Raising a lower bound for paired electrons, a few operators at a time: 8 electrons in 7 orbitals of the molecule BN1CN1 with its C–H7 and C–H8 bonds stretched to 2.20 Å

The molecule CH₅BN₂ (SMILES BN1CN1, with its heavy atoms numbered from the left), with its C–H7 and C–H8 bonds stretched from 1.09 to 2.20 Å. Bond lengths in Å: N2–C 1.40. We keep 8 electrons in 7 localized RHF/cc-pVDZ orbitals, and freeze the other 22. Filled in the mean field: 1 = σ(N2–C), 2 = σ(H7–C–H8), 3 = sp(C), 4 = sp(N4). Empty: 5 = σ*(N2–C), 6 = σ*(C–H7), 7 = σ*(H7–C–H8).

We keep only the states in which every orbital is empty or holds a pair (seniority zero), so that each orbital is a pseudospin. Let b_p remove the pair from orbital p, and n_p = b_p†b_p. Operators on different orbitals commute, b_p b_p = 0 and b_p b_p† = 1 − n_p. Then H = Σ ε_p n_p + Σ_(p<q) [V_pq n_p n_q + K_pq (b_p†b_q + b_q†b_p)], where ε is the energy of a pair, V the repulsion of two pairs and K the exchange integral. It is defined by these rounded values, in millihartree, and any others are zero.
ε1 = −6164, ε2 = −3946, ε3 = −5263, ε4 = −4910, ε5 = −4428, ε6 = −4760, ε7 = −3823
V12 = 1005, V13 = 1443, V14 = 1226, V15 = 2324, V16 = 1676, V17 = 1028, V23 = 1161, V24 = 762, V25 = 1062, V26 = 1127, V27 = 1108, V34 = 961, V35 = 1605, V36 = 1654, V37 = 1235, V45 = 1228, V46 = 1114, V47 = 778, V56 = 1790, V57 = 1107, V67 = 1196
K12 = 5, K13 = 17, K14 = 2, K15 = 165, K16 = 16, K17 = 11, K23 = 71, K24 = 2, K25 = 6, K26 = 79, K27 = 130, K34 = 1, K35 = 38, K36 = 57, K37 = 92, K45 = 1, K46 = 16, K47 = 3, K56 = 27, K57 = 17, K67 = 73

E₀ is the lowest energy of this H for 4 pairs. Leaving out states can only raise the energy, so a lower bound for this H is not one for the whole active space. ⟨H⟩ is linear in the moments, the expectation values of normal-ordered products. As H is real, we can take the state to be real, so that a product and its adjoint have the same moment. Minimizing ⟨H⟩ over all values of the moments that meet a chosen set of necessary conditions is a semidefinite program, and gives a lower bound (the moment or sum-of-squares hierarchy, or bootstrap).

The conditions that we impose are:
- Products of occupations have the moments of some probability distribution over determinants with 4 pairs. Any other moment has the box bounds ±0.5.
- The square O†O has ⟨O†O⟩ ≥ 0 for every real combination O of the operators in a chosen basis, so that their moment matrix ⟨A†B⟩ is positive semidefinite. The basis can hold products of b, b† and n on up to two orbitals. The matrix has a block for each change in the number of pairs: b (with nb), b† (with nb†), b†b (with 1, n and nn), bb and b†b†. A moment enters the program when it first appears in H or in a condition, so a larger basis can bring new unknowns. So we test a candidate on the known part of its matrix, leaving out the operators whose products with it are new moments.

This H is small enough to diagonalize, so we do that first. To make a trial state, we take the main kets of the exact lowest state, and optimize and round their amplitudes. This trial state, which we don't normalize, gives an upper bound. Its kets list the orbitals that hold a pair.
ψ = 200|1 2 3 4⟩ − 81|1 3 4 7⟩ − 17|2 3 4 5⟩ − 14|1 2 4 7⟩ − 12|1 3 4 6⟩ − 11|1 2 4 6⟩ + 7|3 4 5 7⟩ + 7|1 4 6 7⟩ − 4|1 2 4 5⟩ − 2|1 2 3 6⟩ + 2|1 4 5 7⟩ + |2 4 5 7⟩
Its energy is U ≈ −13806.654, and its correlation energy, counted from its first ket, is 82. The orbitals hold 1.99, 1.71, 1.98, 2.00, 0.02, 0.01 and 0.29 electrons. By the gap we mean U minus the lower bound, and by a gain or loss a rise or fall of the lower bound. We also use E₀ to judge our progress and decide when to stop.

We start with these operators in the basis:
Block b: b1, b2, b3, b4, b5, b6, b7
The bound is then −13873.1.

At each step we look for single operators or small groups that would rule out the current minimizer, and shortlist them, mainly by cheap estimates that use ψ. We try each candidate by solving again, and keep the one that raises the bound most per operator. Those that we show or work through are picked afterwards: the winner, and a sample that favours large gains and violations. Choices are made before rounding, and ties or very near ties are broken arbitrarily. Gains, losses and computed bounds follow from the rounded gaps, so a very small gain or loss shows as zero. Moments, matrix entries, weights and other diagnostics are each rounded from unrounded values, so they can disagree in the last digits, or show as zero when small. Numbers are computed in floating point unless they are called proved. Proved bounds are rounded outwards, and the windows between them come from the printed numbers, as do percentages. By the minimizer we mean the optimal moments, taken near their analytic centre if they aren't unique.

In tables, O combines the new operators, and perhaps some already in the basis, so that its square has a negative average at the minimizer.

Steps 1 to 10, showing only what we keep:
step | gap | add | O | ⟨O†O⟩ | in ψ | gain
1 | 66.4 | n3b2 | b2 − 0.9 n3b2 + 0.4 b3 | −0.23 | 0.20 | 23.2
2 | 43.2 | n1b3 | b3 − 0.9 n1b3 + 0.4 b1 | −0.23 | 0.18 | 9.8
3 | 33.4 | n3b7 | b7 − 0.9 n3b7 + 0.2 n1b3 | −0.054 | 0.022 | 7.3
4 | 26.08 | n2b3 | b2 − n3b2 + 0.6 b3 − 0.6 n2b3 | −0.10 | 0.091 | 5.64
5 | 20.44 | n2b7 | n2b7 + 0.2 n2b3 | −0.017 | 0.014 | 3.45
6 | 16.99 | n4b1 | b1 − 0.9 n4b1 + 0.4 b4 | −0.23 | 0.17 | 1.39
7 | 15.60 | n7b3 | b7 + 0.7 b3 − 0.6 n7b3 − 0.5 n2b3 + 0.5 n3b2 | −0.025 | 0.024 | 1.18
8 | 14.42 | b2b3, b2b7, b3b7 | b2b7 + 0.9 b3b7 + 0.5 b2b3 | −0.19 | 0.004 | 9.43
9 | 4.99 | n3b1 | n4b1 − 0.9 n3b1 + 0.8 n7b3 | −0.18 | 0.11 | 0.65
10 | 4.34 | n1b5 | b5 − 0.6 n1b5 + 0.1 b1 | −0.0069 | 0.00036 | 1.07

The dual solution is a certificate: it writes ⟨H⟩ as the bound plus nonnegative terms, such as weighted squares. A term's slack is its value in ψ, so the slacks add up to the gap and show where the bound, or ψ, falls short. In a tight certificate, an operator's square can therefore have a large weight only if the operator nearly annihilates ψ. A certificate's split into squares isn't unique, so squares that we quote in different places can come from different splits. If a square averages to −v at the minimizer, forcing it up to zero should raise the bound by about kv²/2, where k is its stiffness. A new operator often gains more than that, since it allows other squares too. One extra solve gives the stiffness of every square: 1/k = gᵀ(∇²Φ)⁻¹g, where g is the gradient of that average with respect to the independent moments, and Φ = −μ Σ log det is the interior-point solver's barrier, summed over the blocks and scalar inequalities, at the central path's point with μ = gap/200.

Step 11. The gap is 3.27. We try 32 candidates, and show 11.
Slack in each block or other part of the certificate, leaving out any that rounds to zero: box bounds 0.78, determinants 0.35, b 2.08, bb 0.06.
(a) The minimizer has ⟨b3†b4⟩ = 0.5 (0.00 in ψ; coefficient 2 in ⟨H⟩, counting every term with this moment), ⟨n3⟩ = 0.99, ⟨n4⟩ = 1, ⟨n7⟩ = 0.15, ⟨n3n7⟩ = 0.15, ⟨n4n7⟩ = 0.15 and ⟨n7b3†b4⟩ = −0.06. For O = b3†b7† − b4†b7†,
⟨O†O⟩ = [1 − ⟨n3⟩ − ⟨n7⟩ + ⟨n3n7⟩] + [1 − ⟨n4⟩ − ⟨n7⟩ + ⟨n4n7⟩] − 2[⟨b3†b4⟩ − ⟨n7b3†b4⟩] = 0.01 + 0.00 − 1.12 = −1.11, against less than 0.01 in ψ.
Adding b3†b7† and b4†b7† would give the enlarged matrix the lowest eigenvalue −0.55, whose eigenvector's square has stiffness 4.5, which suggests a gain of 0.68. They gain 0.30.
(b) The minimizer has ⟨b4†b6⟩ = −0.087 (−0.01 in ψ; coefficient 32 in ⟨H⟩), ⟨n4n6⟩ = 0.0139 (0.007 in ψ) and ⟨n6⟩ = 0.0139. For O = b6 − 0.8 n4b6 + 0.1 b4,
⟨O†O⟩ = ⟨n6⟩ + 0.64⟨n4n6⟩ + 0.01⟨n4⟩ − 1.6⟨n4n6⟩ + 0.2⟨b4†b6⟩ = 0.0139 + 0.0089 + 0.0100 − 0.0222 − 0.0174 = −0.0068, against 0.0087 in ψ.
Adding n4b6 would bring in 12 new moments, and give eigenvalue −0.0043 and stiffness 36000, so we expect 0.33. It gains 0.60.
Gains from other candidates: n1b4 → 0.01; n2b5 → 0.18; n3b5 → 0.29; n3b6 → 0.38; n4b3 → 0.31; b3†, b4† and n3b2† → 0.57; n1b3† and n3b4† → 0.31; b2b6 → 0.25; b3b5 → 0.17.
We keep n4b6. The new certificate has n4b6 in the square of b6 − n4b6 + …, with weight 570.

Step 12. The gap is 2.672. We try 30 candidates, and show 13.
Terms with most slack, taking at most one from each block: the square of b6 + 0.29 b2 + 0.26 n3b7 + 0.16 b3 + … with weight 495 has 0.8; 0.51(0.5 − ⟨n3n4b1†b2⟩) has 0.25.
(a) The minimizer has ⟨n1n3⟩ = 0.9927 (0.985 in ψ), ⟨n3⟩ = 0.9935, ⟨n3n5⟩ = 0.00 and ⟨n3b1†b5⟩ = −0.082. For O = n3b1† + 0.1 n3b5†,
⟨O†O⟩ = [⟨n3⟩ − ⟨n1n3⟩] + 0.01[⟨n3⟩ − ⟨n3n5⟩] + 0.2⟨n3b1†b5⟩ = 0.0008 + 0.0099 − 0.0164 = −0.0057, against 0.00025 in ψ.
Adding n3b1† and n3b5† would give eigenvalue −0.0060 and stiffness 42000, so we expect 0.76. They gain 0.284.
(b) The minimizer has ⟨n3n6⟩ = 0.0097 (0.003 in ψ), ⟨b3†b6⟩ = −0.075 (−0.058 in ψ; coefficient 114 in ⟨H⟩) and ⟨n6⟩ = 0.0106. For O = b6 − 0.8 n3b6 + 0.1 b3,
⟨O†O⟩ = ⟨n6⟩ + 0.64⟨n3n6⟩ + 0.01⟨n3⟩ − 1.6⟨n3n6⟩ + 0.2⟨b3†b6⟩ = 0.0106 + 0.0062 + 0.0099 − 0.0155 − 0.0150 = −0.0038, against 0.0020 in ψ.
Adding n3b6 would bring in 4 new moments, and give eigenvalue −0.0046 and stiffness 37000, so we expect 0.39. It gains 0.260.
(c) The minimizer has ⟨n3n5⟩ = 0.0008 (0.007 in ψ). For O = n3b5 + 0.1 n3b1,
⟨O†O⟩ = ⟨n3n5⟩ + 0.01⟨n1n3⟩ + 0.2⟨n3b1†b5⟩ = 0.0008 + 0.0099 − 0.0164 = −0.0057, against 0.00025 in ψ.
Adding n3b5 would bring in 5 new moments, and give eigenvalue −0.010 and stiffness 16000, so we expect 0.80. It gains 0.284.
Gains from other candidates: b1†b3 and b5†b3 → 0.284; n1b2 → 0.308; n1b7 → 0.570; n2b4 → 0.140; n3b4 → 0.183; n4b2 → 0.019; n3b1† and n1b5† → 0.282; b1b3 and b3b5 → 0.273; b1†b2† and b2†b7† → 0.297; b3†b7† and b4†b7† → 0.062.
We keep n1b7. To see why n3b7 and n1b7 go together, note that n3b7|1 3 4 7⟩ = n1b7|1 3 4 7⟩. So this ket of ψ is annihilated by n3b7 − n1b7. Its square averages to 0.0063 in ψ, against 0.14 for n3b7 alone. The new certificate has n1b7 in the square of n2b7 + 0.98 n1b7 − 0.85 n3b7 − 0.74 n4b1 + …, with weight 22.

Step 13. The gap is 2.102. We try 30 candidates.
The off-diagonal moments that lower the minimizer's energy most, relative to ψ, are ⟨b3†b6⟩ = −0.075 (−0.058 in ψ; coefficient 114 in ⟨H⟩), ⟨b2†b6⟩ = −0.058 (−0.053 in ψ; coefficient 158 in ⟨H⟩) and ⟨b1†b7⟩ = −0.033 (0.000 in ψ; coefficient 22 in ⟨H⟩).
As a check, we then solve for each operator not yet in block b, with these gains: n1b2 → 0.026; n1b4 → 0.018; n1b6 → 0.008; n2b1 → 0.140; n2b4 → 0.123; n2b5 → 0.060; n2b6 → 0.173; n3b4 → 0.169; n3b5 → 0.018; n3b6 → 0.221; n4b2 → 0.018; n4b3 → 0.012; n4b5 → 0.002; n4b7 → 0.011; n5b1 → 0.004; n5b2 → 0.000; n5b3 → 0.025; n5b4 → 0.000; n5b6 → 0.000; n5b7 → 0.021; n6b1 → 0.000; n6b2 → 0.003; n6b3 → 0.015; n6b4 → 0.000; n6b5 → 0.000; n6b7 → 0.001; n7b1 → 0.004; n7b2 → 0.009; n7b4 → 0.092; n7b5 → 0.006; n7b6 → 0.063.
The best of these is also the best of our candidates. We keep n3b6. The new certificate has n3b6 in the square of n3b6 − 0.56 b6 − 0.45 n3b7 + 0.34 b7 + …, with weight 230.

Step 14. The gap is 1.881. We try 31 candidates, and show 10.
(a) The minimizer has ⟨n7b3†b4⟩ = −0.33 (0.00 in ψ; coefficient 0 in ⟨H⟩), ⟨n3n7⟩ = 0.14 and ⟨n4n7⟩ = 0.14. For O = n7b3 + n7b4,
⟨O†O⟩ = ⟨n3n7⟩ + ⟨n4n7⟩ + 2⟨n7b3†b4⟩ = 0.14 + 0.14 − 0.66 = −0.38, against 0.28 in ψ.
Adding n7b4 would bring in 10 new moments, and give eigenvalue −0.23 and stiffness 3.2, so we expect 0.085. It gains 0.125.
(b) The minimizer has ⟨n3⟩ = 0.99, ⟨n7⟩ = 0.14 and ⟨n3n4⟩ = 0.99. For O = n3b4† + n7b3†,
⟨O†O⟩ = [⟨n3⟩ − ⟨n3n4⟩] + [⟨n7⟩ − ⟨n3n7⟩] + 2⟨n7b3†b4⟩ = 0.00 + 0.00 − 0.66 = −0.66, against 0.005 in ψ.
Adding n3b4† and n7b3† would give eigenvalue −0.33 and stiffness 5.9, so we expect 0.32. They gain 0.133.
(c) For O = b3†b7 + b4†b7,
⟨O†O⟩ = [⟨n7⟩ − ⟨n3n7⟩] + [⟨n7⟩ − ⟨n4n7⟩] + 2⟨n7b3†b4⟩ = 0.00 + 0.00 − 0.66 = −0.66, against 0.005 in ψ.
Adding b3†b7 and b4†b7 would give eigenvalue −0.33 and stiffness 5.9, so we expect 0.32. They gain 0.132.
Gains from other candidates: n2b4 → 0.111; n3b4 → 0.170; n4b7 → 0.037; b4† and n7b3† → 0.132; n3b4†, n7b3† and n7b4† → 0.133; b4b7 → 0.059; b2†b3† and b3†b4† → 0.100.
We keep n3b4.

Step 15. The gap is 1.711. We try 31 candidates, and show 10.
Terms with most slack: the square of n3b6 + 0.8 n3b7 + 0.3 b6 + 0.24 n3b2 + … with weight 226 has 0.59.
For A = n3b1† and B = n1b5†,
⟨A†A⟩ = ⟨n3⟩ − ⟨n1n3⟩ = 0.0026
⟨A†B⟩ = ⟨n3b1†b5⟩ = −0.083, ⟨B†B⟩ = ⟨n1⟩ − ⟨n1n5⟩ = 0.99
So O = A + 0.1B has ⟨O†O⟩ = −0.0041, against 0.00032 in ψ.
Adding n3b1† and n1b5† would give eigenvalue −0.0043 and stiffness 26000, so we expect 0.24. They gain 0.097.
Other candidates:
add | lowest eigenvector of the enlarged matrix | eigenvalue −v | eigenvector's square in ψ | k | kv²/2 | gain
b1†b3, b5†b3 | b1†b3 + 0.08 b5†b3 | −0.0043 | 0.00002 | 26000 | 0.24 | 0.098
n1b6 | 0.8 n1b6 + 0.4 n4b6 + 0.4 b6 − 0.1 n3b7 + … | −0.0073 | 0.0010 | 6000 | 0.16 | 0.126
n2b1 | 0.6 n3b7 + 0.6 b7 − 0.4 n1b7 − 0.2 n2b1 + … | −0.0078 | 0.0085 | 1600 | 0.049 | 0.130
n2b4 | 0.6 n4b6 + 0.5 n3b7 + 0.5 b7 − 0.09 n2b4 + … | −0.00090 | 0.0031 | 6700 | 0.003 | 0.025
n2b5 | 0.6 b7 − 0.5 b5 + 0.4 n2b5 − 0.3 n1b7 + … | −0.00087 | 0.00049 | 180000 | 0.068 | 0.111
n3b5 | 0.8 n3b5 + 0.5 b5 + 0.06 n3b1 + 0.05 b1 + … | −0.0064 | 0.00007 | 9700 | 0.20 | 0.132
b2†, n2b4†, n2b7† | 0.7 n2b4† + 0.6 b2† + 0.2 n2b7† | −0.064 | 0.0022 | 5.7 | 0.012 | 0.011
n3b1†, n3b5† | n3b1† + 0.08 n3b5† | −0.0043 | 0.00002 | 26000 | 0.24 | 0.098
b1b3, b3b5 | b3b5 + 0.08 b1b3 + … | −0.0039 | 0.00003 | 25000 | 0.19 | 0.089
We keep n3b5. Note that n3b5|2 3 4 5⟩ = n3b1|1 2 3 4⟩. These kets have amplitudes −17 and 200 in ψ, so they cancel in n3b5 + 0.085 n3b1. Its square averages to 0.000023 in ψ, against 0.0071 for n3b5 alone. The new certificate has n3b5 in the square of n3b5 − 0.5 b5 + 0.09 n3b1 − 0.05 b1 + …, with weight 3344.

Step 16. The gap is 1.579. We try 29 candidates, and show 11.
Slack by part: determinants 0.05, b 1.52, bb 0.01.
(a) The minimizer has ⟨b2†b4⟩ = −0.07 (0.00 in ψ; coefficient 4 in ⟨H⟩). For A = n2b4†, B = b2† and C = n2b7†,
⟨A†A⟩ = ⟨n2⟩ − ⟨n2n4⟩ = 0.00
⟨A†B⟩ = ⟨b2†b4⟩ = −0.067, ⟨B†B⟩ = 1 − ⟨n2⟩ = 0.14
⟨A†C⟩ = ⟨n2b4†b7⟩ = 0.00, ⟨B†C⟩ = ⟨b2†b7⟩ = −0.34, ⟨C†C⟩ = ⟨n2⟩ − ⟨n2n7⟩ = 0.85
So O = A + 0.9B + 0.3C has ⟨O†O⟩ = −0.11, against 0.007 in ψ.
Adding b2†, n2b4† and n2b7† would give eigenvalue −0.060 and stiffness 5.5, so we expect 0.010. They gain 0.009. The new minimizer satisfies this square mainly by moving ⟨b2†b4⟩ from −0.067 to 0.000.
(b) The minimizer has ⟨b1†b7⟩ = −0.037 (0.00 in ψ; coefficient 22 in ⟨H⟩), ⟨n1⟩ = 0.99, ⟨n7⟩ = 0.142, ⟨n1n2⟩ = 0.853, ⟨n1n7⟩ = 0.1404 and ⟨n2b1†b7⟩ = 0.000. For O = b7 − n1b7 + 0.25 b1 − 0.25 n2b1,
⟨O†O⟩ = ⟨n7⟩ + ⟨n1n7⟩ + 0.0625⟨n1⟩ + 0.0625⟨n1n2⟩ − 2⟨n1n7⟩ + 0.5⟨b1†b7⟩ − 0.5⟨n2b1†b7⟩ − 0.125⟨n1n2⟩ = 0.3976 (diagonal) − 0.4059 (cross terms) = −0.0083, against 0.010 in ψ.
Adding n2b1 would bring in 8 new moments, and give eigenvalue −0.0077 and stiffness 1300, so we expect 0.039. It gains 0.131.
Gains from other candidates: b1†b3, b4†b3 and b5†b3 → 0.028; n2b1 and n7b1 → 0.148; n2b5 → 0.044; n4b2 → 0.056; n4b7 → 0.050; n7b6 → 0.100; b6b7 → 0.084; b2†b3† and b2†b6† → 0.097; b2†b4† and b4†b6† → 0.043.
We keep n2b1.

Step 17. The gap is 1.448. We try 28 candidates, and show 13.
(a) The minimizer has ⟨b2†b6⟩ = −0.061 (−0.053 in ψ; coefficient 158 in ⟨H⟩). For A = b2†b3† and B = b3†b6†,
⟨A†A⟩ = 1 − ⟨n2⟩ − ⟨n3⟩ + ⟨n2n3⟩ = 0.0001
⟨A†B⟩ = ⟨b2†b6⟩ − ⟨n3b2†b6⟩ = −0.0021, ⟨B†B⟩ = 1 − ⟨n3⟩ − ⟨n6⟩ + ⟨n3n6⟩ = 0.0048
So O = A + 0.4B has ⟨O†O⟩ = −0.00081, against 0.00020 in ψ.
Adding b2†b3† and b3†b6† would give eigenvalue −0.00071 and stiffness 290000, so we expect 0.073. They gain 0.077.
(b) The minimizer has ⟨n2n4b1†b6⟩ = −0.0140 (0.000 in ψ; coefficient 0 in ⟨H⟩), ⟨n1⟩ = 0.9930, ⟨n1n4⟩ = 0.99289, ⟨n2n3⟩ = 0.85, ⟨n2n6⟩ = 0.0043, ⟨n2b1†b3⟩ = −0.007, ⟨n2b1†b6⟩ = −0.0120, ⟨n2b3†b6⟩ = −0.053 and ⟨n2n4b1†b3⟩ = −0.006. For O = n2b6 − 0.9 b1 + 0.9 n4b1 + 0.06 n2b3,
⟨O†O⟩ = ⟨n2n6⟩ + 0.81⟨n1⟩ + 0.81⟨n1n4⟩ + 0.0036⟨n2n3⟩ − 1.8⟨n2b1†b6⟩ + 1.8⟨n2n4b1†b6⟩ + 0.12⟨n2b3†b6⟩ − 1.62⟨n1n4⟩ − 0.108⟨n2b1†b3⟩ + 0.108⟨n2n4b1†b3⟩ = 1.6159 (diagonal) − 1.6183 (cross terms) = −0.0024, against 0.00020 in ψ.
Adding n2b6 would bring in 8 new moments, and give eigenvalue −0.0014 and stiffness 8400, so we expect 0.008. It gains 0.168.
(c) The minimizer has ⟨b3†b6⟩ = −0.065 (−0.058 in ψ; coefficient 114 in ⟨H⟩). For A = b2†b3† and B = b2†b6†,
⟨A†A⟩ = 1 − ⟨n2⟩ − ⟨n3⟩ + ⟨n2n3⟩ = 0.0001
⟨A†B⟩ = ⟨b3†b6⟩ − ⟨n2b3†b6⟩ = −0.0113, ⟨B†B⟩ = 1 − ⟨n2⟩ − ⟨n6⟩ + ⟨n2n6⟩ = 0.14
So O = A + 0.1B has ⟨O†O⟩ = −0.00076, against 0.00012 in ψ.
Adding b2†b3† and b2†b6† would give eigenvalue −0.00084 and stiffness 300000, so we expect 0.11. They gain 0.099.
Gains from other candidates: n1b4 → 0.040; n2b4 → 0.038; n2b5 → 0.008; n4b7 → 0.046; n5b3 → 0.072; n7b1 → 0.017; n7b6 → 0.100; b6b7 → 0.088; b1†b3† and b1†b5† → 0.072; b1†b5† and b1†b6† → 0.078.
We keep n2b6. Note that n2b6|1 2 4 6⟩ = n2b3|1 2 3 4⟩. These kets have amplitudes −11 and 200 in ψ, so they cancel in n2b6 + 0.055 n2b3. Its square averages to 0.00010 in ψ, against 0.0026 for n2b6 alone. The new certificate has n2b6 in the square of n2b6 − 0.82 b6 + 0.76 n3b6 + 0.06 n2b3 + …, with weight 404.

Step 18. The gap is 1.280. We try 26 candidates, and show 7.
(a) The minimizer has ⟨n7b3†b4⟩ = −0.031 (0.000 in ψ; coefficient 0 in ⟨H⟩), ⟨n7⟩ = 0.141, ⟨n3n7⟩ = 0.136 and ⟨n4n7⟩ = 0.141. For O = n7b4† + 0.9 n7b3†,
⟨O†O⟩ = [⟨n7⟩ − ⟨n4n7⟩] + 0.81[⟨n7⟩ − ⟨n3n7⟩] + 1.8⟨n7b3†b4⟩ = 0.000 + 0.004 − 0.056 = −0.052, against 0.0043 in ψ.
Adding n7b3† and n7b4† would give eigenvalue −0.028 and stiffness 150, so we expect 0.059. They gain 0.025.
(b) For O = b4†b7 + 0.9 b3†b7,
⟨O†O⟩ = [⟨n7⟩ − ⟨n4n7⟩] + 0.81[⟨n7⟩ − ⟨n3n7⟩] + 1.8⟨n7b3†b4⟩ = 0.000 + 0.004 − 0.056 = −0.052, against 0.0043 in ψ.
Adding b3†b7 and b4†b7 would give eigenvalue −0.028 and stiffness 150, so we expect 0.059. They gain 0.025.
(c) The minimizer has ⟨n2b1†b4⟩ = −0.19 (0.00 in ψ; coefficient 0 in ⟨H⟩), ⟨n4⟩ = 1.00, ⟨n1n2⟩ = 0.85, ⟨n1n4⟩ = 0.99 and ⟨n1n2n4⟩ = 0.85. For O = b4 − 0.9 n1b4 + 0.8 n2b1 − 0.6 n4b1,
⟨O†O⟩ = ⟨n4⟩ + 1.17⟨n1n4⟩ + 0.64⟨n1n2⟩ − 1.8⟨n1n4⟩ + 1.6⟨n2b1†b4⟩ − 0.96⟨n1n2n4⟩ = 1.00 + 1.16 + 0.54 − 1.78 − 0.30 − 0.82 = −0.20, against 0.10 in ψ.
Adding n1b4 would bring in 8 new moments, and give eigenvalue −0.10 and stiffness 3.8, so we expect 0.019. It gains 0.054.
Gains from other candidates: n2b4 → 0.089; n4b3 → 0.039; n2b1† and n1b4† → 0.026; n3b4† and n7b3† → 0.025.
We keep n2b4.

Step 19. The gap is 1.191. We try 25 candidates, and show 7.
add | eigenvector | −v | in ψ | k | kv²/2 | gain
b3†b7, b4†b7 | 0.7 b4†b7 + 0.7 b3†b7 | −0.028 | 0.0024 | 210 | 0.082 | 0.030
n1b2 | 0.6 n3b7 + 0.4 n1b7 + 0.4 n1b2 + 0.4 b7 + … | −0.0015 | 0.00082 | 4400 | 0.005 | 0.020
n5b3 | 0.7 b5 + 0.4 n1b3 + 0.4 n5b3 − 0.4 b3 + … | −0.00032 | 0.000034 | 1900000 | 0.10 | 0.070
n6b4 | 0.7 n2b6 + 0.5 n3b6 − 0.4 n4b6 − 0.1 n6b4 + … | −0.000065 | 0.00070 | 400000 | 0.001 | 0.001
n7b3†, n7b4† | 0.7 n7b4† + 0.7 n7b3† | −0.028 | 0.0024 | 210 | 0.082 | 0.030
b1†b3†, b1†b5† | 0.7 b1†b5† − 0.7 b1†b3† | −0.00057 | 0.000010 | 590000 | 0.10 | 0.070
b3†b7†, b4†b7† | 0.7 b4†b7† − 0.7 b3†b7† | −0.035 | 0.0010 | 110 | 0.067 | 0.028
We keep n5b3. The new certificate has n5b3 in the square of n1b5 − 0.4 n3b5 − 0.38 n5b3 + 0.37 b3 + …, with weight 1330.

Step 20. The gap is 1.121. We try 27 candidates.
Terms with most slack: the square of n1b5 − 0.84 b5 − 0.82 n3b6 − 0.45 n3b7 + … with weight 461 has 0.32.
As a check, we then solve for each operator not yet in block b, with these gains: n1b2 → 0.025; n1b4 → 0.041; n1b6 → 0.042; n2b5 → 0.012; n4b2 → 0.017; n4b3 → 0.046; n4b5 → 0.001; n4b7 → 0.028; n5b1 → 0.055; n5b2 → 0.000; n5b4 → 0.000; n5b6 → 0.002; n5b7 → 0.008; n6b1 → 0.001; n6b2 → 0.000; n6b3 → 0.000; n6b4 → 0.002; n6b5 → 0.000; n6b7 → 0.001; n7b1 → 0.004; n7b2 → 0.002; n7b4 → 0.012; n7b5 → 0.012; n7b6 → 0.018.
The best of these is also the best of our candidates. We keep n5b1. The new certificate has n5b1 in the square of n3b5 − 0.83 n1b5 + 0.57 b5 − 0.33 n5b1 + …, with weight 647.

Step 21. The gap is 1.066. We try 27 candidates, and show 7.
Slack by part: determinants 0.01, b 1.06.
(a) The minimizer has ⟨n1n2b3†b4⟩ = 0.043 (0.00 in ψ; coefficient 0 in ⟨H⟩), ⟨n1⟩ = 0.99, ⟨n2⟩ = 0.86, ⟨n1n4⟩ = 0.99 and ⟨n2n3⟩ = 0.85. For O = n1b4† − 0.9 n2b3†,
⟨O†O⟩ = [⟨n1⟩ − ⟨n1n4⟩] + 0.81[⟨n2⟩ − ⟨n2n3⟩] − 1.8⟨n1n2b3†b4⟩ = 0.000 + 0.008 − 0.077 = −0.069, against 0.0050 in ψ.
Adding n1b4† and n2b3† would give eigenvalue −0.039 and stiffness 19, so we expect 0.014. They gain 0.013.
(b) The minimizer has ⟨n2b3†b4⟩ = 0.036 (0.00 in ψ; coefficient 0 in ⟨H⟩), ⟨n3⟩ = 0.991, ⟨n2n4⟩ = 0.86, ⟨n3n4⟩ = 0.9910 and ⟨n2n3n4⟩ = 0.850. For O = b3 − n4b3 − 0.3 n2b4 + 0.23 n3b4,
⟨O†O⟩ = ⟨n3⟩ + 1.0529⟨n3n4⟩ + 0.09⟨n2n4⟩ − 2⟨n3n4⟩ − 0.6⟨n2b3†b4⟩ − 0.138⟨n2n3n4⟩ = 0.9910 + 1.0434 + 0.0774 − 1.9820 − 0.0216 − 0.1173 = −0.0091, against 0.012 in ψ.
Adding n4b3 would bring in 6 new moments, and give eigenvalue −0.0074 and stiffness 440, so we expect 0.012. It gains 0.047.
Gains from other candidates: b3†b7 and b4†b7 → 0.031; n1b4 → 0.043; n4b2 → 0.016; b4†, n3b1† and n7b3† → 0.073; b1b3, b1b5 and b3b5 → 0.094.
We keep n4b3. The new certificate has n4b3 in the square of n3b6 + 0.29 n2b6 + 0.2 n3b7 − 0.18 n4b3 + …, with weight 431.

Step 22. The gap is 1.019. We try 25 candidates, and show 10.
(a) The minimizer has ⟨b1†b4⟩ = −0.013 (0.000 in ψ; coefficient 4 in ⟨H⟩), ⟨n1⟩ = 0.993, ⟨n4⟩ = 1.000 and ⟨n1n4⟩ = 0.9928. For O = b1 − n4b1 + 0.8 b4 − 0.8 n1b4,
⟨O†O⟩ = ⟨n1⟩ + 1.64⟨n1n4⟩ + 0.64⟨n4⟩ − 3.28⟨n1n4⟩ + 1.6⟨b1†b4⟩ = 0.9930 + 1.6282 + 0.6400 − 3.2564 − 0.0208 = −0.0160, against 0.0047 in ψ.
Adding n1b4 would bring in 7 new moments, and give eigenvalue −0.0060 and stiffness 1700, so we expect 0.031. It gains 0.038.
(b) The minimizer has ⟨n5b1†b3⟩ = −0.0016 (0.0017 in ψ; coefficient 0 in ⟨H⟩), ⟨n1n3⟩ = 0.98, ⟨n1n5⟩ = 0.0004, ⟨n3n5⟩ = 0.0069, ⟨n1b3†b5⟩ = −0.019 and ⟨n3b1†b5⟩ = −0.082. For O = b1b5 + b3b5 + 0.1 b1b3,
⟨O†O⟩ = ⟨n1n5⟩ + ⟨n3n5⟩ + 0.01⟨n1n3⟩ + 2⟨n5b1†b3⟩ + 0.2⟨n1b3†b5⟩ + 0.2⟨n3b1†b5⟩ = 0.0004 + 0.0069 + 0.0098 − 0.0032 − 0.0038 − 0.0164 = −0.0063, against 0.00007 in ψ.
Adding b1b3, b1b5 and b3b5 would bring in 5 new moments, and give eigenvalue −0.0032 and stiffness 68000, so we expect 0.35. They gain 0.095, though none of them helps alone.
Gains from other candidates: b1†b3, b4†b3 and b5†b3 → 0.039; n2b5 → 0.012; n4b2 → 0.001; n5b4 → 0.000; n7b4 → 0.002; b5†, n1b4† and n4b1† → 0.040; n1b4†, n4b1† and n4b5† → 0.040; b1†b5† and b4†b5† → 0.018.
We keep n1b4.

Step 23. The gap is 0.981. We try 23 candidates, and show 8.
add | eigenvector | −v | in ψ | k | kv²/2 | gain
b1†b7, b3†b7, n2n4 | 0.7 b1†b7 + 0.7 b3†b7 + 0.05 n2n4 | −0.0050 | 0.0014 | 1000 | 0.013 | 0.013
b1†b7, b3†b7, n3n4 | 0.7 b1†b7 + 0.7 b3†b7 + 0.05 n3n4 | −0.0050 | 0.0016 | 1000 | 0.013 | 0.013
n1b2 | 0.5 n3b7 + 0.5 n1b7 + 0.4 n1b2 + 0.4 b7 + … | −0.0019 | 0.0011 | 4600 | 0.008 | 0.018
n2b5 | 0.6 b5 − 0.6 n2b5 + 0.6 n3b5 + 0.05 b1 + … | −0.00081 | 0.000045 | 25000 | 0.008 | 0.013
n4b2 | 0.7 n4b2 − 0.6 b2 − 0.1 b3 − 0.1 n3b2 + … | −0.00065 | 0.0010 | 2200 | <0.001 | 0.002
n1b2†, n1b7†, n2b4† | 0.8 n2b4† + 0.6 n1b2† + 0.2 n1b7† | −0.012 | 0.0019 | 30 | 0.002 | 0.003
b1b3, b1b5, b3b5 | 0.7 b1b5 + 0.7 b3b5 + 0.07 b1b3 | −0.0032 | 0.00002 | 69000 | 0.35 | 0.095
b1†b3†, b2†b3† | 0.7 b1†b3† + 0.7 b2†b3† | −0.0032 | 0.00056 | 1600 | 0.008 | 0.008
We keep b1b3, b1b5 and b3b5. Note that b3b5|2 3 4 5⟩ = b1b3|1 2 3 4⟩. These kets have amplitudes −17 and 200 in ψ, so they cancel in b3b5 + 0.085 b1b3. Its square averages to 0.000023 in ψ, against 0.0071 for b3b5 alone. The new certificate has b1b3 in the square of b1b5 + 0.98 b3b5 + 0.1 b1b3, with weight 63.

With 27 operators added, the bound is −13807.540 and the gap is 0.886. We stop here to keep the program small.

Gains from completing one block: b†b → 0.550; b → 0.122; b† → 0.550; bb → 0.005; b†b† → 0.283.
Putting every allowed operator into the basis would leave a gap of 0.336.

The sum-of-squares certificate for the conditions that we chose, rounded to rational numbers and verified in exact arithmetic, proves E₀ ≥ −13807.540. These are some of its main squares:
weight | operator | slack
3573 | n3b5 − 0.49 b5 − 0.19 n5b1 + 0.08 n3b1 + … | 0.06
1695 | b6 − 0.55 n2b6 − 0.47 n4b6 − 0.35 n3b6 + … | 0.07
992 | n1b5 − 0.68 b5 + 0.1 n5b1 + 0.09 b7 + … | 0.04
866 | n3b6 − 0.4 n4b6 − 0.24 n2b7 + 0.19 n2b6 + … | 0.10
507 | n2b7 + 0.55 n3b7 − 0.28 n4b6 + 0.25 n3b2 + … | 0.08
160 | b2b7 + 0.52 b3b7 + 0.28 b2b3 | 0.001
Note that n3b7|1 3 4 7⟩ = n3b2|1 2 3 4⟩. These kets have amplitudes −81 and 200 in ψ, so they cancel in n3b7 + 0.41 n3b2. Its square averages to less than 0.0001 in ψ, against 0.14 for n3b7 alone.

With the trial state, we have proved −13807.540 ≤ E₀ ≤ −13806.653, a window of 0.887, or 1.1% of ψ's correlation energy. Our earlier diagonalization gave E₀ ≈ −13806.989, so the lower bound is off by 0.551 and the upper by 0.336.